Quantum Max Cut on a graph with 6 vertices and 11 edges, with weights

On 6 qubits, hᵢⱼ = (1 − SWAPᵢⱼ)/2 projects on a singlet. Bound the top eigenvalue λ of Σ w hᵢⱼ over the 11 edges:
w = 2 on 3–5
w = 1 on 1–2, 1–3, 1–5, 2–3, 2–5, 3–4, 3–6, 4–5, 4–6, 5–6

Bounds are rounded outwards (lower ones down, upper ones up). Percentages come from the printed bounds.

Any state's score bounds λ from below. A maximum cut, {1,5,6} | {2,3,4}, misses 1–5, 2–3, 3–4, 5–6, and scores 8/2 as a product state. Singlets on the matching 1–2, 3–5, 4–6 leave 1/4 on the other edges, and score 4 + 8/4 = 6.

From above, a star of d edges has Σh ≤ (d+1)/2, so the positive parts of 2⟨h⟩ − 1 form a fractional matching. Its dual, yᵢ + yⱼ ≥ w with y = 1 on {1,3,4,5} (0 elsewhere), gives λ ≤ (12 + 4)/2 = 8.

Squares of Hermitian operators are nonnegative, and expand by h² = h and {hᵢⱼ, hᵢₖ} = (hᵢⱼ + hᵢₖ − hⱼₖ)/2. Images are under the 16 symmetries generated by (4 6), (3 5), (1 2) and (1 4)(2 6).
  (3 − 2(h₁₂ + h₁₃ + h₂₃))² = 9 − 6(h₁₂ + h₁₃ + h₂₃), weight 1, 4 images
  (3 − 2(h₁₃ + h₁₅ + h₃₅))² = 9 − 6(h₁₃ + h₁₅ + h₃₅), weight 1, 4 images
The weighted sum is ≥ 0, with constant 4×9 + 4×9 = 72. Each coefficient of −h should reach 12w:
  1–2, 4–6: 2×6 = 12
  8 edges like 1–3: 2×6 = 12
  3–5: 4×6 = 24
So λ ≤ 72/12 = 6.

The matching state attains this, so λ = 6 exactly, and the stars are 33% off. At level k of a hierarchy, a semidefinite program finds the best sum of squares of degree-k polynomials in Paulis or swaps:
  Pauli level 1 (4 moments): λ ≤ 6.00001, <0.001% off
  swap level 1 (12 moments): λ ≤ 6.00001, <0.001% off

Total spin 3 scores 0. For each lower total spin S, the top eigenvalue, and its bound from swap level 1 with ⟨hS²⟩ = S(S+1)⟨h⟩ imposed:
  S = 2, irrep [5,1], dimension 6 − 1 = 5: 4; bound 4.001
  S = 1, irrep [4,2], dimension 15 − 6 = 9: 5; bound 5.207
  S = 0, irrep [3,3], dimension 20 − 15 = 5: 6; bound 6.001
Only S = 0 has a bound reaching λ.